Local energies for Rydberg atoms with blockade on a strip of five triangles

The bonds ⟨ij⟩ are 1–2, 1–3, 2–3, 2–4, 3–4, 3–5, 4–5, 4–6, 5–6, 5–7, 6–7. Each atom is 0 or 1 (excited, at energy δ), and bonded atoms are never both excited. Each allowed flip has amplitude −g. Enclose the lowest eigenvalue E₀ for
  (a) g = 2 on sites 1, 7 and 3 elsewhere; δ = 0 on site 4, 4 on sites 1, 7 and 2 elsewhere
  (b) g = 1; δ = 4

Bounds are rounded outwards (lower ones down, upper ones up). Percentages come from the rounded numbers as printed.

(a) No off-diagonal element is positive, so by Perron–Frobenius some ground state is nonnegative and has every symmetry. Up to the site permutation (1 7)(2 6)(3 5), the amplitudes (with their weights) are ψ₁ on 0000000 (1), ψ₂ on 1000000 (2), ψ₃ on 0100000 (2), ψ₄ on 0010000 (2), ψ₅ on 0001000 (1), ψ₆ on 1001000 (2), ψ₇ on 1000100 (2), ψ₈ on 1000010 (2), ψ₉ on 1000001 (1), ψ₁₀ on 0100100 (2), ψ₁₁ on 0100010 (1), ψ₁₂ on 1001001 (1). The weight w counts the configurations that share an amplitude. H is symmetric for the squared norm Σ wψ², and ⟨H⟩ = Σ wψ(Hψ)/Σ wψ². On the amplitudes, H acts as
  (Hψ)₁ = −4ψ₂ − 6ψ₃ − 6ψ₄ − 3ψ₅
  (Hψ)₂ = −2ψ₁ + 4ψ₂ − 3ψ₆ − 3ψ₇ − 3ψ₈ − 2ψ₉
  (Hψ)₃ = −3ψ₁ + 2ψ₃ − 2ψ₈ − 3ψ₁₀ − 3ψ₁₁
  (Hψ)₄ = −3ψ₁ + 2ψ₄ − 2ψ₇ − 3ψ₁₀
  (Hψ)₅ = −3ψ₁ − 4ψ₆
  (Hψ)₆ = −3ψ₂ − 2ψ₅ + 4ψ₆ − 2ψ₁₂
  (Hψ)₇ = −3ψ₂ − 2ψ₄ + 6ψ₇
  (Hψ)₈ = −3ψ₂ − 2ψ₃ + 6ψ₈
  (Hψ)₉ = −4ψ₂ + 8ψ₉ − 3ψ₁₂
  (Hψ)₁₀ = −3ψ₃ − 3ψ₄ + 4ψ₁₀
  (Hψ)₁₁ = −6ψ₃ + 4ψ₁₁
  (Hψ)₁₂ = −4ψ₆ − 3ψ₉ + 8ψ₁₂
The row sums are −19, −9, −9, −6, −7, −3, 1, 1, 1, −2, −2, 1, so E₀ ≥ −19 (Gershgorin).

For any positive ψ, the lowest level is a weighted average of the entry-by-entry ratios Hψ/ψ, as the overlap of ψ with that nonnegative ground state shows. So the least ratio is a lower bound (Barta), while ⟨H⟩ is an upper bound. ψ = (6, 2, 3, 3, 3, 2, 1, 1, 1, 2, 2, 1) gives Hψ = (−53, −18, −26, −20, −26, −6, −6, −6, −3, −10, −10, −3), with ratios of about −8.83, −9, −8.67, −6.67, −8.67, −3, −6, −6, −3, −5, −5, −3. The least gives E₀ ≥ −9, and ⟨H⟩ = (−318 − 72 − 156 − 120 − 78 − 24 − 12 − 12 − 3 − 40 − 20 − 3)/(36 + 8 + 18 + 18 + 9 + 8 + 2 + 2 + 1 + 8 + 4 + 1) = −858/115 ≤ −7.4608.

ψ = (18, 6, 9, 7, 9, 4, 3, 3, 2, 4, 5, 2) gives Hψ = (−147, −46, −69, −58, −70, −24, −14, −18, −14, −32, −34, −6), with ratios of about −8.17, −7.67, −7.67, −8.29, −7.78, −6, −4.67, −6, −7, −8, −6.8, −3. The least gives E₀ ≥ −58/7 ≥ −8.2858, and ⟨H⟩ = (−2646 − 552 − 1242 − 812 − 630 − 192 − 84 − 108 − 28 − 256 − 170 − 12)/(324 + 72 + 162 + 98 + 81 + 32 + 18 + 18 + 4 + 32 + 25 + 4) = −1122/145 ≤ −7.7379.

Hence −8.2858 ≤ E₀ ≤ −7.7379, a gap of 7.1% of the trial energy's depth below the best unsymmetrized configuration (at 0). Numerically (uncertified) E₀ ≈ −7.8011, so the lower bound has 88% of the slack.

(b) Now
  (Hψ)₁ = −2ψ₂ − 2ψ₃ − 2ψ₄ − ψ₅
  (Hψ)₂ = −ψ₁ + 4ψ₂ − ψ₆ − ψ₇ − ψ₈ − ψ₉
  (Hψ)₃ = −ψ₁ + 4ψ₃ − ψ₈ − ψ₁₀ − ψ₁₁
  (Hψ)₄ = −ψ₁ + 4ψ₄ − ψ₇ − ψ₁₀
  (Hψ)₅ = −ψ₁ + 4ψ₅ − 2ψ₆
  (Hψ)₆ = −ψ₂ − ψ₅ + 8ψ₆ − ψ₁₂
  (Hψ)₇ = −ψ₂ − ψ₄ + 8ψ₇
  (Hψ)₈ = −ψ₂ − ψ₃ + 8ψ₈
  (Hψ)₉ = −2ψ₂ + 8ψ₉ − ψ₁₂
  (Hψ)₁₀ = −ψ₃ − ψ₄ + 8ψ₁₀
  (Hψ)₁₁ = −2ψ₃ + 8ψ₁₁
  (Hψ)₁₂ = −2ψ₆ − ψ₉ + 12ψ₁₂
The row sums are −7, −1, 0, 1, 1, 5, 6, 6, 5, 6, 6, 9, so E₀ ≥ −7.

ψ = (6, 2, 2, 2, 2, 1, 1, 1, 1, 1, 1, 1) gives Hψ = (−14, −2, −1, 0, 0, 3, 4, 4, 3, 4, 4, 9), with ratios of about −2.33, −1, −0.5, 0, 0, 3, 4, 4, 3, 4, 4, 9. The least gives E₀ ≥ −7/3 ≥ −2.3334, and ⟨H⟩ = (−84 − 8 − 4 + 6 + 8 + 8 + 3 + 8 + 4 + 9)/(36 + 8 + 8 + 8 + 4 + 2 + 2 + 2 + 1 + 2 + 1 + 1) = −2/3 ≤ −0.6666.

ψ = (18, 4, 4, 4, 4, 1, 1, 1, 1, 1, 1, 1) gives Hψ = (−28, −6, −5, −4, −4, −1, 0, 0, −1, 0, 0, 9), with ratios of about −1.56, −1.5, −1.25, −1, −1, −1, 0, 0, −1, 0, 0, 9. The least gives E₀ ≥ −14/9 ≥ −1.5556, and ⟨H⟩ = (−504 − 48 − 40 − 32 − 16 − 2 − 1 + 9)/(324 + 32 + 32 + 32 + 16 + 2 + 2 + 2 + 1 + 2 + 1 + 1) = −634/447 ≤ −1.4183.

Hence −1.5556 ≤ E₀ ≤ −1.4183, a gap of 9.7% of the trial energy's depth below the best unsymmetrized configuration (at 0). Numerically E₀ ≈ −1.4484, so the lower bound has 78% of the slack.